¹⁹F in the d5/2–s1/2–d3/2 shell model with a surface delta force, spin 1/2

¹⁹F is modelled as one proton and two neutrons outside an inert ¹⁶O core, in the finite basis of the orbits 0d5/2, 1s1/2 and 0d3/2 at ε = 0, 0.9 and 5.1 MeV. They interact only through the surface delta force −4πA δ(Ω₁₂), with all radial integrals set to 1 and A = 1.2 MeV for pairs of isospin 0 and 1 MeV for isospin 1. Bound E, the lowest of the 19 levels with spin I = 1/2.

Bounds are rounded outwards (lower ones down, upper ones up). Gaps come from the printed numbers.

Diagonal elements of the interaction V, in MeV:
d5/2–d5/2, J = 0…5: −3.00, −1.95, −0.69, −1.10, −0.29, −1.71
d5/2–s1/2, J = 2, 3: −0.96, −2.40 (T = 0) and −1.20, 0 (T = 1)
d5/2–d3/2, J = 1…4: −4.32, −1.71, −0.89, −1.71 (T = 0) and 0, −0.34, 0, −1.14 (T = 1)
s1/2–s1/2, J = 0, 1: −1.00, −1.20
s1/2–d3/2, J = 1, 2: −2.40, −1.44 (T = 0) and 0, −0.80 (T = 1)
d3/2–d3/2, J = 0…3: −2.00, −1.44, −0.40, −1.44
Between J = 0 pairs in d5/2, s1/2, d3/2, V ≈ [−3.00, −1.73, −2.45; −1.73, −1.00, −1.41; −2.45, −1.41, −2.00].

Average over all determinants of protons (d5/2)¹, neutrons (d5/2)². Pair counts times means of the unrounded V, isospin 0 then 1, are (7/6)·(−1.543) + (11/6)·(−0.600) for d5/2–d5/2. With Σε = 0, this centroid, taken without regard to spin, is −2.90.

H is the sum over 3 pairs of V + (ε₁ + ε₂)/2, whose lowest eigenvalues, with their (J, T), are at least −5.609 (1, 0), −4.814 (0, 1), −3.568 (3, 0) and −2.331 (2, 1). So E ≥ 3·(−5.609) ≥ −16.83.

Minimizing ⟨H⟩ over two-body density matrices that obey necessary conditions gives a lower bound. Coupled to good angular momentum, the matrix has 63 entries, with ⟨I²⟩ = 3/4 and ⟨T²⟩ ≥ 3/4. D, Q and G require ⟨O†O⟩ ≥ 0 for O = aa, a†a† and a†a, and T1 and T2 require ⟨O†O + OO†⟩ ≥ 0 for a†a†a† and a†a†a, in blocks labelled by the rank and isospin of O. Where a row's optimum clearly violates a block not yet imposed, one is named.
conditions | blocks, largest size | E ≥ | gap | violated eigenvalue | time
D | 10, 5 | −13.11 | 35% | G(2, 0): −0.094 | 30 ms
DQ | 20, 5 | −13.11 | 35% | G(2, 0): −0.094 | 40 ms
DG | 22, 8 | −11.59 | 15% | T2(1/2, 1/2): −0.019 | 70 ms
DQG | 32, 8 | −11.59 | 15% | T2(1/2, 1/2): −0.019 | 70 ms
+T1 | 45, 22 | −11.59 | 15% | T2(1/2, 1/2): −0.019 | 0.1 s
+T2 | 60, 66 | −11.45 | 13% | – | 1 s
From above, diagonalization (128 states, 20 ms) gives −10.47. So −11.45 ≤ E ≤ −10.47 MeV, with the lower bound from the +T2 row, whose own certificate isn't printed. Gaps to that upper bound are shares of 7.57 MeV, the trial state's gain below the centroid.

In the trial state, the DQG certificate's squares make up its gap of 1.12 MeV (G 84%, D 16%). Of its 12 G blocks, these matter most. Listed, from unrounded values, are the lowest eigenvalue at the DQ optimum, the MeV lost if the block is dropped, its squares' value in the trial state, and the main transitions in its leading square.
block | eigenvalue | loss | value | transitions
(1, 0) | −0.03 | 0.62 | 0.02 | 46% d5/2→d5/2, 41% d3/2→d3/2, 12% d3/2→d5/2
(2, 0) | −0.09 | 0.095 | 0.64 | 47% d3/2→s1/2, 24% s1/2→d5/2, 20% d5/2→s1/2
(3, 0) | −0.05 | 0.025 | 0.28 | 55% d3/2→d5/2, 20% d5/2→d5/2, 18% d3/2→d3/2

The orbits' occupations (uncertified), and the number of pairs in the fullest J = 0 isotriplet:
optimum | d5/2 | s1/2 | d3/2 | pairs
DQ | 2.03 | 0.59 | 0.39 | 1.50
DQG | 1.98 | 0.68 | 0.34 | 0.91
+T1 | 1.98 | 0.68 | 0.34 | 0.91
+T2 | 1.98 | 0.67 | 0.36 | 0.82
diagonalization | 1.68 | 1.04 | 0.28 | 0.56

The lowest level of each of these spins, with the same H, has these two lower bounds and upper bound:
I | DQG | +T2 | E ≤
1/2 | −11.59 | −11.45 | −10.47
3/2 | −11.50 | −11.35 | −8.55
5/2 | −10.97 | −10.72 | −9.78
7/2 | −9.89 | −9.59 | −5.15
9/2 | −8.24 | −8.01 | −6.24
11/2 | −6.08 | −5.90 | −3.31
13/2 | −3.19 | −3.19 | −3.18
These figures can't order I = 3/2 or 5/2 against I = 1/2. Above the I = 1/2 level, I = 9/2 lies at 2.46 to 5.21, I = 7/2 lies at 0.88 to 6.30 and I = 11/2 lies at 4.57 to 8.14 MeV, and I = 13/2 lies above it too.